Which solvable potential comes closest to a Coulomb potential with an exponential well in five dimensions?

In the continuum in five dimensions, H = −½∇² + V(r) in atomic units, with V(r) = −1/r − 2e^(−0.25r). With n radial nodes, bound the levels (n = 0, ℓ = 0), (n = 0, ℓ = 1), (n = 1, ℓ = 0) and (n = 0, ℓ = 2) by pointwise comparison with solvable potentials. Errors, in brackets, are relative to the binding energy.

Bounds are rounded outwards (lower ones down, upper ones up). Errors and the gap come from the printed numbers.

Let U be V plus the centrifugal term. If U − W ≥ c everywhere, min–max puts each level above c plus W's level, and U − W ≤ c puts it below. Each c is proved in interval arithmetic, for rounded parameters. Only some of the forms tried are listed. On each side the last is the best, leaving aside any that barely improves on a simpler one. Errors are measured from the middle of the node count's interval.

For n = 0, ℓ = 0, U = −1/r − 2e^(−0.25r) + 1/r², and a validated node count gives −1.1258 < E < −1.1257.
- The Coulomb form, W = ½[s(s − 1)/r² − b/r], has the level ½[−b²/(2n + 2s)²]. With s = 2 and b = 4.25: W = 1/r² − 2.125/r and U − W ≥ −0.6517, tightest at r ≈ 1.9. Adding ½[−(4.25/4)²] ≈ −0.5645 gives E ≥ −1.217 (8.1%).
- The Pöschl–Teller form, W = ½[α²s(s − 1)/sinh²(αr) − α²b(b + 1) sech²(αr)], has the level ½[−α²(b − s − 2n)²] if b > s + 2n. With α = 0.4, s = 1.58 and b = 3.78: W = 0.073312/sinh²(0.4r) − 1.445472 sech²(0.4r) and U − W ≥ −0.7591, tightest at r ≈ 1.1 and 2.8. Adding ½[−(0.4·2.2)²] ≈ −0.3872 gives E ≥ −1.147 (1.9%).
- From below, the search found no gain from moving s away from 2 in the Coulomb form.
- Pöschl–Teller, with α = 0.28, s = 2 and b = 7.12: W = 0.0784/sinh²(0.28r) − 2.26632448 sech²(0.28r) and U − W ≤ 0.0009, tightest at r ≈ 2.2 and ∞. Adding ½[−(0.28·5.12)²] ≈ −1.0276 gives E ≤ −1.026 (8.9%).
- Kratzer, with s = 3.33 and b = 10.7: W = 3.87945/r² − 5.35/r and U − W ≤ 0.255, tightest at r ≈ 1.7. Adding ½[−(10.7/6.66)²] ≈ −1.2906 gives E ≤ −1.035 (8.1%).
- The trigonometric Rosen–Morse form, W = ½[s(s − 1)α²/sin²(αr) − bα cot(αr)], has the level ½[−b²/(2n + 2s)² + α²(n + s)²] inside a wall at π/α. With α = 0.36, s = 2.3 and b = 4.45: W = 0.193752/sin²(0.36r) − 0.801 cot(0.36r) and U − W ≤ −0.9879, tightest at r ≈ 1.1 and 2.9. Adding ½[0.828² − (4.45/4.6)²] ≈ −0.1251 gives E ≤ −1.113 (1.1%).
The gap is 3.0%. This is how far the two best curves lie from U:
r | 0.79 | 1.4 | 2.2 | 3.2 | 4.4
probability inside r | 2% | 16% | 52% | 86% | 98%
Pöschl–Teller, below | 0.0540 | 0.0073 | 0.0078 | 0.0041 | 0.0700
trigonometric Rosen–Morse, above | 0.0382 | 0.0039 | 0.0059 | 0.0012 | 0.0578

For n = 0, ℓ = 1, U = −1/r − 2e^(−0.25r) + 3/r², and a validated node count gives −0.71884 < E < −0.71883.
- Coulomb, with s = 3 and b = 6.1: W = 3/r² − 3.05/r and U − W ≥ −0.2618, tightest at r ≈ 2.9. Adding ½[−(6.1/6)²] ≈ −0.5168 gives E ≥ −0.779 (8.4%).
- Pöschl–Teller, with α = 0.27, s = 2.5 and b = 5.54: W = 0.1366875/sinh²(0.27r) − 1.32064182 sech²(0.27r) and U − W ≥ −0.38928, tightest at r ≈ 1.9 and 4.2. Adding ½[−(0.27·3.04)²] ≈ −0.33686 gives E ≥ −0.7262 (1.0%).
- Pöschl–Teller, with α = 0.22, s = 3 and b = 8.26: W = 0.1452/sinh²(0.22r) − 1.85099992 sech²(0.22r) and U − W ≤ 0.0023, tightest at r ≈ 3.3 and ∞. Adding ½[−(0.22·5.26)²] ≈ −0.6696 gives E ≤ −0.667 (7.2%).
- Kratzer, with s = 4.46 and b = 12.8: W = 7.7158/r² − 6.4/r and U − W ≤ 0.3353, tightest at r ≈ 2.6. Adding ½[−(12.8/8.92)²] ≈ −1.0296 gives E ≤ −0.694 (3.5%).
- Trigonometric Rosen–Morse, with α = 0.21, s = 3.6 and b = 7.33: W = 0.206388/sin²(0.21r) − 0.76965 cot(0.21r) and U − W ≤ −0.4805, tightest at r ≈ 2.0 and 4.1. Adding ½[0.756² − (7.33/7.2)²] ≈ −0.23245 gives E ≤ −0.7129 (0.83%).

For n = 1, ℓ = 0, U = −1/r − 2e^(−0.25r) + 1/r², and a validated node count gives −0.6038 < E < −0.6037.
- Coulomb, with s = 2 and b = 6.14: W = 1/r² − 3.07/r and U − W ≥ −0.255, tightest at r ≈ 2.9. Adding ½[−(6.14/6)²] ≈ −0.5236 gives E ≥ −0.779 (29%).
- Pöschl–Teller, with α = 0.29, s = 1.5 and b = 5.77: W = 0.0315375/sinh²(0.29r) − 1.642594945 sech²(0.29r) and U − W ≥ −0.4162, tightest at r ≈ 1.1 and 4.9. Adding ½[−(0.29·2.27)²] ≈ −0.2167 gives E ≥ −0.633 (4.8%).
- Pöschl–Teller, with α = 0.2, s = 2 and b = 8.84: W = 0.04/sinh²(0.2r) − 1.739712 sech²(0.2r) and U − W ≤ 0.0001, tightest at r ≈ 3.8 and ∞. Adding ½[−(0.2·4.84)²] ≈ −0.4685 gives E ≤ −0.468 (22%).
- Kratzer, with s = 3.59 and b = 11.6: W = 4.64905/r² − 5.8/r and U − W ≤ 0.2794, tightest at r ≈ 2.1 and 10. Adding ½[−(11.6/9.18)²] ≈ −0.79836 gives E ≤ −0.518 (14%).
- Trigonometric Rosen–Morse, with α = 0.23, s = 2.53 and b = 6.04: W = 0.102385305/sin²(0.23r) − 0.6946 cot(0.23r) and U − W ≤ −0.545, tightest at r ≈ 1.2 and 5.0. Adding ½[0.8119² − (6.04/7.06)²] ≈ −0.0364 gives E ≤ −0.581 (3.8%).

For n = 0, ℓ = 2, U = −1/r − 2e^(−0.25r) + 6/r², and a validated node count gives −0.44860 < E < −0.44859.
- Coulomb, with s = 4 and b = 7.88: W = 6/r² − 3.94/r and U − W ≥ −0.0008, tightest at r ≈ 4.0 and ∞. Adding ½[−(7.88/8)²] ≈ −0.4851 gives E ≥ −0.486 (8.3%).
- Pöschl–Teller, with α = 0.22, s = 3.41 and b = 6.52: W = 0.19887802/sinh²(0.22r) − 1.18653568 sech²(0.22r) and U − W ≥ −0.21856, tightest at r ≈ 5.3. Adding ½[−(0.22·3.11)²] ≈ −0.23406 gives E ≥ −0.4527 (0.92%).
- Pöschl–Teller, with α = 0.19, s = 4 and b = 8.81: W = 0.2166/sinh²(0.19r) − 1.559991105 sech²(0.19r) and U − W ≤ 0.001, tightest at r ≈ 4.4 and ∞. Adding ½[−(0.19·4.81)²] ≈ −0.4176 gives E ≤ −0.416 (7.3%).
- Kratzer, with s = 5.39 and b = 13.8: W = 11.83105/r² − 6.9/r and U − W ≤ 0.37637, tightest at r ≈ 3.4 and 7.3. Adding ½[−(13.8/10.78)²] ≈ −0.81939 gives E ≤ −0.4430 (1.2%).
- Trigonometric Rosen–Morse, with α = 0.1, s = 5.01 and b = 11.3: W = 0.1004505/sin²(0.1r) − 0.565 cot(0.1r) and U − W ≤ 0.06489, tightest at r ≈ 3.0 and 5.7. Adding ½[0.501² − (11.3/10.02)²] ≈ −0.51040 gives E ≤ −0.4455 (0.69%).

By these comparisons, the step from (n = 0, ℓ = 1) up to (n = 1, ℓ = 0) is between 0.079 and 0.146, which proves their order.